Two-dimensional H₂⁺ at a bond length of 8, odd in x: a lower bound from the local energy, built term by term

An electron moves in the xz plane around two fixed nuclei on the z axis: A, of charge 1, at z = −4, and B, of charge 1, at z = 4. Its distances are a from A and b from B. E is the lowest level that is odd in x. In atomic units, without the constant Coulomb energy between A and B,
  H = −∇²/2 + V, with V = −1/a − 1/b.
A large variational calculation gives E ≈ −0.358509 (computed), and the continuum for this symmetry starts at 0. The task is to prove a lower bound without a basis set.

The configurations are |a − b| ≤ 8 ≤ a + b. Let c = (a² + b² − 64)/(2ab), the cosine of the angle between the directions to A and B. The lowest state is unique and has no nodes beyond those that its symmetry forces, so it is χ times a function of a and b that is symmetric in a and b, where χ = x. As ∇²χ = 0, ∇²(χf) = χΔf, where Δf = ∇²f + 2∇χ·∇f/χ. Then
  |∇a|² = 1, |∇b|² = 1, ∇a·∇b = c, Δa = 3/a, Δb = 3/b.

The local energy of φ = χ exp(−S) is
  W = Hφ/φ = V + ΔS/2 − |∇S|²/2.
For any state ψ of this form, integration by parts gives ⟨ψ|H − W|ψ⟩ = ∫|∇ψ − ψ∇φ/φ|²/2 ≥ 0, so E ≥ inf W (Barta's inequality). Here S must be finite inside the region. It may have cusps, but no kink across a line, which would add a delta function to W. W is concave in the coefficients of S, so optimizing them is a convex problem with one constraint for each configuration, and only a few constraints are active. Adding a multiple of f to S changes W at the rate Δf/2 − ∇S·∇f. It can raise the best bound by at most its coefficient times the sum of these rates, weighted by the active constraints' Lagrange multipliers. Limits are for ε → 0⁺. Where W diverges, the constraint is that its leading coefficient is not negative, and the rates are those of that coefficient. The rates use the printed coefficients. Multipliers and optimized values are only computed. The multipliers add up to 1, apart from those where W diverges, and negligible ones are left out. “Proved” means that W ≥ the bound, with its denominators cleared, was verified rigorously for all configurations by Bernstein subdivision. Proved bounds are rounded down, and the gaps and their percentages come from the bounds and E as printed.

Start with S = α(a + b), for which
  W = (3α − 2)/(2a) + (3α − 2)/(2b) − α² − α²c.
With α = 0.67, E ≥ −0.9 is proved, which leaves a gap of 0.54 to the computed E.
At the optimum, the active constraints are:
  (1) a = 10, b = 2 (on the axis, on the side of B): W = −2α² + 0.9α − 0.6, multiplier 1
  (2) a = 8 + ε, b = ε (at B): εW → 3α/2 − 1, multiplier 1.2
Constraint (1) lies on a = 8 + b, where
  W = (3α − 2)/(2b) − 2α² + (3α − 2)/(2(8 + b)).

Each new term comes from a scan of simple ones, with constants sized from the variational wave function. Every candidate in turn is added, with all the coefficients roughly optimized, and one is picked by how much of the gap it closes, with a penalty for a long Δf. The other candidates shown are sampled afterwards, favouring those that gain, but leaving out any that beat it or nearly tie. Pairs of the candidates shown are tried too, though some may be skipped. A pair is kept only if it looks clearly better than those tried that include the term picked and have no tiny coefficient. The search also tries dropping a term that it added earlier, or changing any constant in it. These tries are reported only when they are adopted.

Round 1. About 35 candidates are tried for a term βf, including these:
  f = (a − b)², Δf = 16 − 6a/b − 6b/a − 4c.
  f = ln(30 + a² + b²), Δf = 8(92 + a² + b²)/(30 + a² + b²)².
  f = ln(100 + a² + b²), Δf = 8(232 + a² + b²)/(100 + a² + b²)².
  f = ln(30 + a + b), Δf = 3/(a(30 + a + b)) + 3/(b(30 + a + b)) − 2(1 + c)/(30 + a + b)².
  f = ab/(a + b), Δf = −(128ab − 3a⁴ − 3a³b − 3ab³ − 3b⁴)/(ab(a + b)³).
Two more from the sample are left out, because their weighted sums of rates are unreliable.
With all the coefficients optimized again:
  f | rates at (1), (2) | weighted sum | best β | bound
  (a − b)² | −9.6, −24 | −38 | −0.022 | −0.38
  ln(30 + a² + b²) | −0.20, 0 | −0.2 | no gain (meaning under about 1% of what is left to gain)
  ln(100 + a² + b²) | −0.13, 0 | −0.13 | no gain
  ln(30 + a + b) | −0.0435, 0.0395 | 0.0039 | no gain
  ab/(a + b) | −0.48, 1.5 | 1.3 | 0.91 | −0.41
Keep (a − b)², so that S = α(a + b) + β(a − b)².
With β = −0.021 and α = 0.39, E ≥ −0.382 is proved, which leaves a gap of 0.023.
At the optimum, the active constraint is:
  (1) a = 8.15, b = 2.04 (on the side of B): multiplier 1

Round 2. About 35 candidates are tried for a term γf, including these:
  f = a/(5 + a) + b/(5 + b), Δf = 3/(a(5 + a)) − 5/(5 + a)² + 2a/(5 + a)³ + 3/(b(5 + b)) − 5/(5 + b)² + 2b/(5 + b)³.
  f = (a − b)⁶, Δf = 18(a − b)⁵/a − 18(a − b)⁵/b + 60(1 − c)(a − b)⁴.
  f = (a − b)²/(100 + (a − b)²), Δf = 3200(400 − 37a² + 74ab − 37b²)/(ab(100 + a² − 2ab + b²)³).
  f = a² + b², Δf = 16. It makes ε²W → −8γ² at a = 1/ε + 8, b = 1/ε, so γ = 0.
  f = ab/(20 + ab), Δf = −320(80 − 5a² − 4ab − 5b²)/(ab(20 + ab)³).
  f = ln(3 + a + b), Δf = 3/(a(3 + a + b)) + 3/(b(3 + a + b)) − 2(1 + c)/(3 + a + b)².
With all the coefficients optimized again:
  f | rate at (1) | best γ | bound
  a/(5 + a) + b/(5 + b) | −0.012 | −0.31 | −0.3781
  (a − b)⁶ | 26000 | 0.00000041 | −0.3726
  (a − b)²/(100 + (a − b)²) | −0.0098 | −2.1 | −0.3624
  ab/(20 + ab) | −0.023 | −0.20 | −0.3774
  ln(3 + a + b) | −0.0080 | −0.48 | −0.3784
Keep (a − b)²/(100 + (a − b)²), so that S = α(a + b) + β(a − b)² + γ(a − b)²/(100 + (a − b)²).
With γ = −2.13, β = −0.01113 and α = 0.37, E ≥ −0.3625 is proved, which leaves a gap of 0.0040.
At the optimum, the active constraints are:
  (1) a = 7.16, b = 3.1 (on the side of B): multiplier 0.67
  (2) a = 8.77, b = 1.51 (on the side of B): multiplier 0.33

Round 3. About 35 candidates are tried for a term δf, including these:
  f = a/(20 + a) + b/(20 + b), Δf = 3/(a(20 + a)) − 5/(20 + a)² + 2a/(20 + a)³ + 3/(b(20 + b)) − 5/(20 + b)² + 2b/(20 + b)³.
  f = ln(200 + a² + b²), Δf = 8(432 + a² + b²)/(200 + a² + b²)².
  f = (a − b)²/(30 + (a − b)²), Δf = 1440(80 − 13a² + 26ab − 13b²)/(ab(30 + a² − 2ab + b²)³).
  f = ln(3 + a + b).
  f = ab/(30 + a + b), Δf = 3a/(b(30 + a + b)) + 3b/(a(30 + a + b)) + 2c/(30 + a + b) − a(5 + 2c)/(30 + a + b)² − b(5 + 2c)/(30 + a + b)² + 4ab(1 + c)/(30 + a + b)³.
  f = a/(5 + a) + b/(5 + b).
  f = (a − b)⁴, Δf = 12(a − b)³/a − 12(a − b)³/b + 24(1 − c)(a − b)².
With all the coefficients optimized again:
  f | rates at (1), (2) | weighted sum | best δ | bound
  a/(20 + a) + b/(20 + b) | −0.0034, 0.0026 | −0.0014 | −1.5 | −0.3604
  ln(200 + a² + b²) | 0.0092, −0.010 | 0.0029 | 1.0 | −0.3603
  (a − b)²/(30 + (a − b)²) | 0.0092, −0.042 | −0.0077 | −0.055 | −0.3621
  ln(3 + a + b) | −0.0049, −0.0089 | −0.0062 | −0.52 | −0.3591
  ab/(30 + a + b) | −0.016, 0.056 | 0.0078 | 0.36 | −0.3600
  a/(5 + a) + b/(5 + b) | −0.016, 0.0061 | −0.0087 | −0.11 | −0.3616
  (a − b)⁴ | 260, −600 | −24 | −0.0000047 | −0.3623
Keep ln(3 + a + b), so that S = α(a + b) + β(a − b)² + γ(a − b)²/(100 + (a − b)²) + δ ln(3 + a + b).
With δ = −0.52, γ = −2.1, β = −0.01111 and α = 0.4118, E ≥ −0.35912 is proved, which leaves a gap of 0.00061.
At the optimum, the active constraints are:
  (1) a = 7.7, b = 3.7 (on the side of B): multiplier 0.45
  (2) a = 9.29, b = 2.06 (on the side of B): multiplier 0.36
  (3) a = 6, b = 2 (between A and B, on the side of B): multiplier 0.17
  (4) a = 7.6, b = 0.4 (between A and B, on the side of B): multiplier 0.02

Round 4. About 25 candidates are tried for a term ηf, including these:
  f = (a − b)⁴.
  f = (a − b)⁶.
  f = ab/(100 + ab), Δf = −1600(400 − 25a² − 4ab − 25b²)/(ab(100 + ab)³).
  f = ab/(a + b).
  f = (a − b)²/(30 + (a − b)²).
  f = ab/(10 + a + b), Δf = 3a/(b(10 + a + b)) + 3b/(a(10 + a + b)) + 2c/(10 + a + b) − a(5 + 2c)/(10 + a + b)² − b(5 + 2c)/(10 + a + b)² + 4ab(1 + c)/(10 + a + b)³.
With all the coefficients optimized again:
  f | rates at (1), (2), (3), (4) | weighted sum | best η | bound
  (a − b)⁴ | 200, −390, 470, −2300 | −17 | −0.0000043 | −0.35905
  (a − b)⁶ | 7400, −21000, 18000, −120000 | −3600 | −0.000000013 | −0.35908
  ab/(100 + ab) | −0.014, −0.0074, 0.017, 0.22 | −0.0017 | no gain
  ab/(a + b) | −0.145, −0.0546, 0.0988, 2.74 | −0.013 | no gain
  (a − b)²/(30 + (a − b)²) | 0.0076, −0.029, 0.018, −0.18 | −0.0076 | −0.050 | −0.35882
  ab/(10 + a + b) | −0.0837, −0.0229, 0.0902, 1.26 | −0.0054 | no gain
Keep (a − b)²/(30 + (a − b)²), so that S = α(a + b) + β(a − b)² + γ(a − b)²/(100 + (a − b)²) + δ ln(3 + a + b) + η(a − b)²/(30 + (a − b)²).
With η = −0.05, δ = −0.52, γ = −1.99, β = −0.011434 and α = 0.41153, E ≥ −0.35882 is proved, which leaves a gap of 0.00031.
At the optimum, the active constraints are:
  (1) a = 9.05, b = 2.31 (on the side of B): multiplier 0.639
  (2) a = 5.35, b = 2.65 (between A and B, on the side of B): multiplier 0.23
  (3) a = 7.05, b = 4.31 (on the side of B): multiplier 0.1
  (4) a = 7.35, b = 0.65 (between A and B, on the side of B): multiplier 0.02
  (5) a = 4, b = 4 (between A and B, in the midplane): W = 3α/4 + 4β + γ/25 + 3δ/44 + 2η/15 − 1/2, multiplier 0.006
  (6) a = 5.7, b = 5.7 (in the midplane): multiplier 0.005
Constraint (6) lies on a = b, where
  W = −(300β + 3γ + 10η)(b² − 32)/(150b²) + (3α − 2)/b + 2β + γ/50 + η/15 + 3δ/(b(3 + 2b)) − δ(b² − 32)/(b²(3 + 2b)²) − δ/(3 + 2b)² − 32(b² − 16)(α + δ/(3 + 2b))²/b⁴ − (α(b² − 32)/b² + α + δ(b² − 32)/(b²(3 + 2b)) + δ/(3 + 2b))²/2.

Round 5. About 20 candidates are tried for a term ζf, including these:
  f = ab/(a + b).
  f = 1/(a + b), Δf = −3/(a(a + b)²) − 3/(b(a + b)²) + 4(1 + c)/(a + b)³.
  f = ln(30 + a² + b²).
  f = (a − b)⁶.
  f = ln(200 + a² + b²).
  f = (a − b)²/(10 + (a − b)²), Δf = 160(80 − 29a² + 58ab − 29b²)/(ab(10 + a² − 2ab + b²)³).
With all the coefficients optimized again:
  f | rates at (1), (2), (3), (4), (5), (6) | weighted sum | best ζ | bound
  ab/(a + b) | −0.094, 0.050, −0.13, 1.3, 0.063, −0.10 | −0.036 | no gain
  1/(a + b) | 0.00486, −0.0132, 0.00334, −0.0392, −0.0117, 0.00319 | −0.00043 | −0.38 | −0.35866
  ln(30 + a² + b²) | −0.0465, 0.145, −0.0181, 0.172, 0.129, −0.0219 | 0.0059 | no gain
  (a − b)⁶ | 8200, 3500, 1700, 42000, 0, 0 | 7100 | 0.000000022 | −0.35871
  ln(200 + a² + b²) | −0.015, 0.041, −0.0031, 0.060, 0.034, −0.0045 | 0.00092 | no gain
  (a − b)²/(10 + (a − b)²) | −0.017, −0.027, −0.013, −0.073, 0.4, 0.20 | −0.016 | −0.0018 | −0.35880
Keep 1/(a + b), so that S = α(a + b) + β(a − b)² + γ(a − b)²/(100 + (a − b)²) + δ ln(3 + a + b) + η(a − b)²/(30 + (a − b)²) + ζ/(a + b).
With ζ = −0.4, η = −0.05, δ = −0.664, γ = −1.988, β = −0.011436 and α = 0.41857, E ≥ −0.358663 is proved, which leaves a gap of 0.00015.

In all, S = 0.41857(a + b) − 0.011436(a − b)² − 1.988(a − b)²/(100 + (a − b)²) − 0.664 ln(3 + a + b) − 0.05(a − b)²/(30 + (a − b)²) − 0.4/(a + b)
gives E ≥ −0.358663. The gap is 0.028% of the first one, and 0.043% of the binding energy. Optimized, all the terms give −0.358660, and leaving out one that was added earlier would give:
  without (a − b)²: −0.3780
  without (a − b)²/(100 + (a − b)²): −0.3662
  without ln(3 + a + b): −0.35947
  without (a − b)²/(30 + (a − b)²): −0.35894